Weighted clusters for the spin-1/2 Heisenberg model on the maple-leaf lattice, J = (1, 1, 1)

Spins 1/2 sit on the infinite maple-leaf lattice (3⁴.6). Its 2D cell has six sites (A1 to A6), and A4(0,−1) is A4 shifted by (0,−1) cells. Each cell's 15 bonds form three symmetry classes:
class 1, J₁ = 1: A1–A2, A1–A5, A2–A5, A3–A4, A3–A6, A4–A6 (making triangles)
class 2, J₂ = 1: A1–A4(0,−1), A2–A6, A3–A5(−1,0) (making dimers)
class 3, J₃ = 1: A1–A3(1,0), A1–A6(0,−1), A2–A3, A2–A4(0,−1), A4–A5(−1,0), A5–A6 (making hexagons)
H = Σ J Sᵢ·Sⱼ counts each bond once, with ħ = 1. Bound the ground-state energy per site, e.

Bounds are rounded outwards (lower ones down, upper ones up), and a tiny safety margin can shift even round values. Unless stated otherwise, gaps and percentages come from the printed numbers.

Let c₁, c₂, c₃ be the means of ⟨S·S⟩ over each class. Then e = c₁ + 0.5 c₂ + c₃. Adding angular momenta shows 2c₁ + 2c₃ ≥ −3/2 on a four-arm star (A1, A2, A5, A3(1,0), A6(0,−1)) and c₁ + c₂ + c₃ ≥ −3/4 on a triangle (A1, A5, A3(1,0)). Multiplying by 0.25 and 0.5 and summing gives e ≥ −0.7500.

Any state bounds e from above. These repeat a unit along the given cell vectors, perhaps with commuting or disjoint gates on top, so that interval arithmetic can evaluate them on the infinite lattice.
optimized unit | repeated by | e ≤
18 unentangled spins | (1,2) (1,−1) | −0.3415
18 spins with 45 commuting gates exp(−iθSᶻSᶻ), one a bond, in local axes | (1,2) (1,−1) | −0.4789
one 12-site cluster | (1,2) (1,0) | −0.4703
one 14-site and one 10-site cluster joined by five 4-site gates | (2,0) (1,2) | −0.4924

For Anderson's cluster bound, spread one cell's total couplings, 6 for c₁, 3 for c₂ and 6 for c₃, over the matching terms in a cluster, to make an operator W. Averaged over its symmetry copies, ⟨W⟩ = 6e in the ground state, so e ≥ λ/6 for its lowest eigenvalue λ. The weights can be tuned, and other terms added with weights that cancel over equivalent places, since neither changes that average. These are five of 46 clusters tried with tuned weights, each the best trade-off of bound and simplicity in its size range, except II, picked as a weaker contrast:
I, A1 with four of its five neighbours: A1, A3(1,0), A5, A2, A6(0,−1)
II, a class-1 triangle with three of its six neighbours: A1, A2, A5, A6, A3(1,0), A4(0,−1)
III, A1 with its five neighbours and two further sites: A1, A3(1,0), A5, A2, A4(0,−1), A6(0,−1), A4(1,0), A6
IV, A1 with its five neighbours and five further sites: A1, A3(1,0), A5, A2, A4(0,−1), A6(0,−1), A4(1,0), A6(1,0), A2(1,0), A6, A3
V, A1 with its five neighbours and seven further sites: A1, A3(1,0), A5, A2, A4(0,−1), A6(0,−1), A4(1,0), A6(1,0), A2(1,0), A3(0,−1), A6, A3, A5(0,−1)

The table has certified lower bounds on e, with the number of free weights in brackets. The gap is from a row's best bound to the best trial state's energy, relative to that energy's magnitude, 0.4924.
cluster | sites | bonds by class | equal weights | tuned weights | added pair terms | added four-site terms | gap | seconds
I | 5 | 3+1+2 | −0.8954 | −0.6484 (3) | none free | none free | 32% | <0.1
II | 6 | 3+3+3 | −0.7833 | none free | none free | none free | 59% | <0.1
III | 8 | 5+3+5 | −0.7231 | −0.5949 (10) | −0.5917 (18) | −0.5888 (108) | 20% | 0.3
IV | 11 | 8+4+7 | −0.6617 | −0.5795 (16) | −0.5735 (36) | not run | 16% | 0.6
V | 13 | 10+4+8 | −0.6790 | −0.5697 (19) | −0.5624 (55) | not run | 14% | 5
On V, tuned weights close 59% of the gap from −0.6790 and added pair terms 3.9%. The 5 sites of I beat the 6 of II by 0.1349.

Number the sites of III from 1 to 8. Each row's terms share its weight evenly.
for | terms | equal weight | mean in a ground state of that W | tuned weight
c₁ | 1–3 | 1.2 | −0.341 | 2.23
c₁ | 1–4 | 1.2 | −0.337 | 1.05
c₁ | 2–7 | 1.2 | −0.611 | 0.57
c₁ | 3–4 | 1.2 | 0.151 | 1.76
c₁ | 5–6 | 1.2 | −0.535 | 0.39
c₂ | 1–5 | 1 | 0.163 | 0.72
c₂ | 2–3 | 1 | 0.193 | 1.66
c₂ | 4–8 | 1 | −0.347 | 0.62
c₃ | 1–2 | 1.2 | −0.335 | 1.29
c₃ | 1–6 | 1.2 | −0.332 | 1.11
c₃ | 3–7 | 1.2 | −0.312 | 1.76
c₃ | 3–8 | 1.2 | −0.517 | 1.72
c₃ | 4–5 | 1.2 | −0.455 | 0.12
Equal weights let c₁ be −0.611 on 2–7 but 0.151 on the equivalent 3–4. Tuning gives these two terms the weights 0.57 and 1.8, and both means become −0.186 in a mixture of the tuned W's lowest states. For total Sᶻ = 0, 1, 2, 3, 4, W's lowest levels are −3.5700, −3.5700, −3.4781, −1.8472, 3.7500. With these rounded weights, interval Cholesky factorization proves W ≥ −3.5701, so e ≥ −0.5951. The table's −0.5949 comes from a separate certificate, with the weights tuned to seven decimals.

That optimum still tells apart operators that the lattice makes equivalent. Added terms equalize the sets (a) and (b) in turn, each the best of up to four tried, using four of the eight further free weights.
set | added terms | mean just before its turn | weight
(a) | S·S on 2–5 | −0.141 | 0.064
(a) | S·S on 2–8 | −0.091 | 0.16
(a) | S·S on 5–8 | −0.201 | −0.224
(b) | S·S on 1–8 | 0.171 | −0.076
(b) | S·S on 2–4 | 0.197 | 0.416
(b) | S·S on 3–5 | 0.159 | −0.34
The 13 earlier weights are now 2.344, 1.286, 0.498, 1.465, 0.407, 0.863, 1.814, 0.323, 1.482, 1.286, 1.629, 1.586, 0.017. With this rounding, W ≥ −3.5525, so e ≥ −0.5921, a gain of 0.003. With unrounded weights, the two steps bring 44% and 56% of the gain. The table's −0.5917 comes from a separate certificate, with all 18 free weights tuned to seven decimals.

The best lower bound is the table's entry for V with added pair terms, whose certificate isn't printed. So −0.5624 ≤ e ≤ −0.4924, which is 0.1509 to 0.2209 below the unentangled state's −0.3415. Diagonalizing 18 sites with periods (1,2) (1,−1) gives an uncertified −0.5475.
uncertified mean | optimum of cluster V | best trial state | difference × coefficient in e
c₁ | −0.1761 | −0.1741 | 0.0020
c₂ | −0.0368 | −0.0133 | 0.0118
c₃ | −0.3678 | −0.3116 | 0.0562
The last column adds up to 0.0700, which is cluster V's gap.

Retuning cluster V, without added terms, at other values of J₂ gives these bounds, beside its uncertified means:
J₂ | e ≥ | c₁ | c₂ | c₃
0.25 | −0.5833 | −0.18 | 0.09 | −0.41
0.5 | −0.5736 | −0.18 | 0.06 | −0.41
0.75 | −0.5688 | −0.18 | 0.02 | −0.39
1.25 | −0.5771 | −0.18 | −0.09 | −0.34
1.5 | −0.5935 | −0.18 | −0.19 | −0.27
2 | −0.7501 | −0.0001 | −0.75 | 0.0001
Used as a trial state at another J₂, the original ground state has energy e + (0.5 c₂)(J₂ − 1), which can't be below that row's bound. Since e ≤ −0.4924, J₂ = 1.5 gives c₂ ≥ (−0.5935 + 0.4924)/0.25 ≥ −0.405 and J₂ = 0.25 gives c₂ ≤ (−0.5833 + 0.4924)/(−0.375) ≤ 0.243.